Bound states of a network with four attractive vertices and four leads

The wires are AB, BC, BG, CD, CE, CF, DF, DG, GH, HI of length 1; AI, DE of length 2. Half-infinite leads start at A, B, D and E. A continuous ψ has the energy ∫ψ′² + Σαψ(vertex)², with α = −1 at F; α = −1/2 at A, B and I; α = 0 at C and G; α = 1 at E; α = 2 at H; α = 3 at D. Count the levels λ = −κ² below the continuum, and bound them.

Bounds on λ and κ are rounded outwards (lower ones down, upper ones up), and for the supersolution κ coth κℓ is rounded down and κ/sinh κℓ up. Percentages and factors come from the printed bounds, and are rounded up.

For given vertex values, named after the vertices, the least energy is approached with ψ linear on the wires and nearly constant on the leads:

A² + 5B²/2 + 4C² + 13D²/2 + 5E²/2 + F² + 3G² + 4H² + I² − 2AB − AI − 2BC − 2BG − 2CD − 2CE − 2CF − DE − 2DF − 2DG − 2GH − 2HI
= (A − B − I/2)² + (5/2)(E − 2C/5 − D/5)² + (F − C − D)² + (13/5)(C − 5B/13 − 11D/13)² + (46/13)(D − 11B/46 − 13G/46)² + (21/23)(B − 19G/14 − 23I/42)² + (29/28)(G − 28H/29 − 19I/29)² + (88/29)(H − 6I/11)² − (115/132)I².

With one negative square, there is exactly one negative level.

Cutting every wire at its midpoint lowers all levels, and forcing ψ = 0 at a vertex's neighbours raises the lowest. Either way, each attractive vertex is left at the centre of a star, whose κ solves one equation.

vertex | cut star | pinned star
A | κ[1 + tanh(κ/2) + tanh(κ)] = 1/2, κ ≤ 0.336 | unbound: Σ1/ℓ = 3/2 ≥ 1/2
B | κ[1 + 3 tanh(κ/2)] = 1/2, κ ≤ 0.335 | unbound: Σ1/ℓ = 3 ≥ 1/2
F | κ[2 tanh(κ/2)] = 1, κ ≤ 1.044 | unbound: Σ1/ℓ = 2 ≥ 1
I | κ[tanh(κ/2) + tanh(κ)] = 1/2, κ ≤ 0.602 | unbound: Σ1/ℓ = 3/2 ≥ 1/2

So λ₁ ≥ −1.09. No pinned star binds, though the network does.

For given vertex values, the least energy plus κ²∫ψ² is a quadratic form. Its matrix Q has the diagonal α + κ×(leads) + Σκ coth κℓ and the off-diagonals −κ/sinh κℓ. At κ = 0.13, (κ coth κℓ, κ/sinh κℓ) is (1.005, 0.998) for ℓ = 1; (0.511, 0.495) for ℓ = 2. Rounded down and applied to (103, 77, 54, 30, 26, 84, 47, 33, 83), Q gives

A: 1.146×103 − 0.998×77 − 0.495×83 = 0.107
B: 2.645×77 − 0.998×(103 + 54 + 47) = 0.073
C: 4.020×54 − 0.998×(77 + 30 + 26 + 84) = 0.514
D: 6.656×30 − 0.998×(54 + 84 + 47) − 0.495×26 = 2.18
E: 2.646×26 − 0.998×54 − 0.495×30 = 0.054
F: 1.010×84 − 0.998×(54 + 30) = 1.008
G: 3.015×47 − 0.998×(77 + 30 + 33) = 1.985
H: 4.010×33 − 0.998×(47 + 83) = 2.59
I: 1.016×83 − 0.495×103 − 0.998×33 = 0.409

Such a positive vector with no negative row (a supersolution) makes Q positive semidefinite, so λ₁ ≥ −0.0169. In general Q has one negative pivot for each level below −κ². Take the pivots from A to I.

At κ = 0.114 they are 1.13, 1.74, 3.45, 6.35, 2.24, 0.369, 1.51, 3.35, 0.0011, and at 0.113 the negative one is I's −0.0033, so −0.01300 ≤ λ₁ ≤ −0.01276.

Against that upper bound, κ² of the deepest cut star overstates the binding energy by at most a factor of 86, and the supersolution, with κ set just above the numerical ground state's, overstates it by at most 33%.

With R the inverse of the zero-energy form's matrix, changing one α by −1/Rᵥᵥ makes that form singular, and a level passes through zero.

vertex | α | Rᵥᵥ | the count becomes
A | −1/2 | −167/46 | 0 for α ≥ −75/334 ≈ −0.225
B | −1/2 | −431/230 | 0 for α ≥ 29/862 ≈ 0.0336
C | 0 | −379/920 | 0 for α ≥ 920/379 ≈ 2.43
D | 3 | −11/920 | 0 for α ≥ 953/11 ≈ 86.6
E | 1 | 261/920 | 2 for α < −659/261 ≈ −2.52
F | −1 | −11/230 | 0 for α ≥ 219/11 ≈ 19.9
G | 0 | −38/115 | 0 for α ≥ 115/38 ≈ 3.03
H | 2 | −11/920 | 0 for α ≥ 942/11 ≈ 85.6
I | −1/2 | −132/115 | 0 for α ≥ 49/132 ≈ 0.371